Lower bounds from smaller clusters, for a biexciton with hole masses 20 and 1 and electron mass 1 in a plane

Four point charges move in a continuous plane, with H = Σ pᵢ²/2mᵢ + Σᵢ<ⱼ qᵢqⱼ/rᵢⱼ and ħ = 1. Particles 1 to 4 have charges +1, +1, −1, −1 and masses 20, 1, 1, 1. E is the bottom of the spectrum, at zero total momentum, with identical particles symmetric in space. Labels such as 13 name groups of particles. Bound E by splitting H.

Bounds are rounded outwards (lower ones down, upper ones up). Gaps, and percentages of them, come from the printed numbers.

If H is split into pieces, E is at least the sum of their ground energies. An attraction −g/r with kinetic energy νk²/2, where the momentum k is conjugate to the separation, has the ground energy −2g²/ν. An isolated pair has ν = 1/mᵢ + 1/mⱼ:
attracting pairs | g | ν | energy alone
13, 14 | 1 | 1.05 | −40/21
23, 24 | 1 | 2 | −1

Drop the repulsions (12, 34) and divide each particle's kinetic energy equally among its attractions. Rounded down, the pairs get ν₁₃ = ν₁₄ = 0.525; ν₂₃ = ν₂₄ = 1, so E ≥ −2[2 × 1/0.525 + 2 × 1/1] ≥ −11.620. Better, particle 1 gives 0.5 to 13 and 0.5 to 14; 2 gives 0.5 to 23 and 0.5 to 24; 3 gives 0.74 to 13 and 0.26 to 23; 4 gives 0.74 to 14 and 0.26 to 24. Then ν₁₃ = ν₁₄ = 0.765; ν₂₃ = ν₂₄ = 0.76, and E ≥ −2[2 × 1/0.765 + 2 × 1/0.76] ≥ −10.492.

At zero total momentum p₁ can be eliminated, and any combination Σcₙpₙ with cⱼ − cᵢ = 1 (and c₁ = 0) is conjugate to the separation of i and j. A semidefinite program picks
k₁₃ = 0.27p₂ + p₃ + 0.08p₄, ν₁₃ = 0.858
k₁₄ = 0.27p₂ + 0.08p₃ + p₄, ν₁₄ = 0.858
k₂₃ = −0.62p₂ + 0.38p₃ − 0.1p₄, ν₂₃ = 1.187
k₂₄ = −0.62p₂ − 0.1p₃ + 0.38p₄, ν₂₄ = 1.187
To three decimals, Σνk² is 1.038p₂² + 1.047p₃² + 1.047p₄² + 0.088p₂·p₃ + 0.088p₂·p₄ + 0.094p₃·p₄, and twice the kinetic energy is 1.05p₂² + 1.05p₃² + 1.05p₄² + 0.1p₂·p₃ + 0.1p₂·p₄ + 0.1p₃·p₄. Unrounded, the latter minus the former is positive semidefinite. So E ≥ −2[2 × 1/0.858 + 2 × 1/1.187] ≥ −8.032.

A triple can also keep part of a repulsion. Each takes a positive part of the kinetic form, which fixes its three ν (rounded here, with their shares of the isolated values; the rest of each is spent in triples that lack that pair). Its energy is at least inf (hφ)/φ for its Hamiltonian h and any φ > 0 (Barta). Here log φ is a polynomial of 255 terms in compactified distances, and Bernstein expansions verify the infimum. With optimized shares:
134: potential −0.64/r₁₃ − 0.64/r₁₄ + 0.76/r₃₄, with ν₁₃ = 0.5719 (54%), ν₁₄ = 0.5719 (54%), ν₃₄ = 0.7237 (36%). Its pair 13 alone would have −1.432, and the triple is above −1.4766.
234: potential −0.25/r₂₃ − 0.25/r₂₄ + 0.24/r₃₄, with ν₂₃ = 0.4343 (22%), ν₂₄ = 0.4343 (22%), ν₃₄ = 0.0339 (1.7%). Its pair 23 alone would have −0.2878, and the triple is above −0.3751.
123 (and likewise 124): potential −0.36/r₁₃ − 0.75/r₂₃ + 0.5/r₁₂, with ν₁₃ = 0.4464 (43%), ν₂₃ = 1.2079 (60%), ν₁₂ = 0.2588 (25%). Its pair 23 alone would have −0.9314, and the triple is above −0.9798.
So E ≥ −1.4766 − 0.3751 − 2 × 0.9798 ≥ −3.812.

From above, 200 correlated Gaussians give E ≤ −3.229, in ball arithmetic. Relative to that energy:
pieces | E ≥ | gap | seconds
pairs, equal shares | −11.620 | 260% | –
pairs, tuned shares | −10.492 | 225% | –
pairs, mixed momenta | −8.032 | 149% | 0.02
triples | −3.812 | 18% | 150
Thus −3.812 ≤ E ≤ −3.229, from the row for triples. Triples close 88% of the gap that pairs leave.

The rest is uncertified. The triples' own trial energies add up to −3.748, so up to about 11% of their gap comes from bounding them, and the rest from the splitting. With the repulsions dropped, the best triples would give about −7.63. In the Gaussian state the repulsion is 1.24 (12) and 1.33 (34), or 54% of the pairs' gap of 4.803. Each triple's mean in that state exceeds its bound. The last column is the loss, relative to |E|, of the best splitting without that triple and its copies.
triple | mean | excess, over all copies | loss without it
134 | −1.3120 | 0.1646 | 20%
234 | −0.2445 | 0.1306 | 6.6%
123 (×2) | −0.8366 | 0.2864 | 54%

The relaxations' optimal ⟨1/r⟩, beside the Gaussian state's:
pairs | coupling | pairs' optimum | triples' optimum | Gaussians
12 | +1 | dropped | 1.1 | 1.24
13, 14 | −1 | 4.66 | 2.8 | 2.84
23, 24 | −1 | 3.37 | 1.9 | 1.68
34 | +1 | dropped | 0.95 | 1.33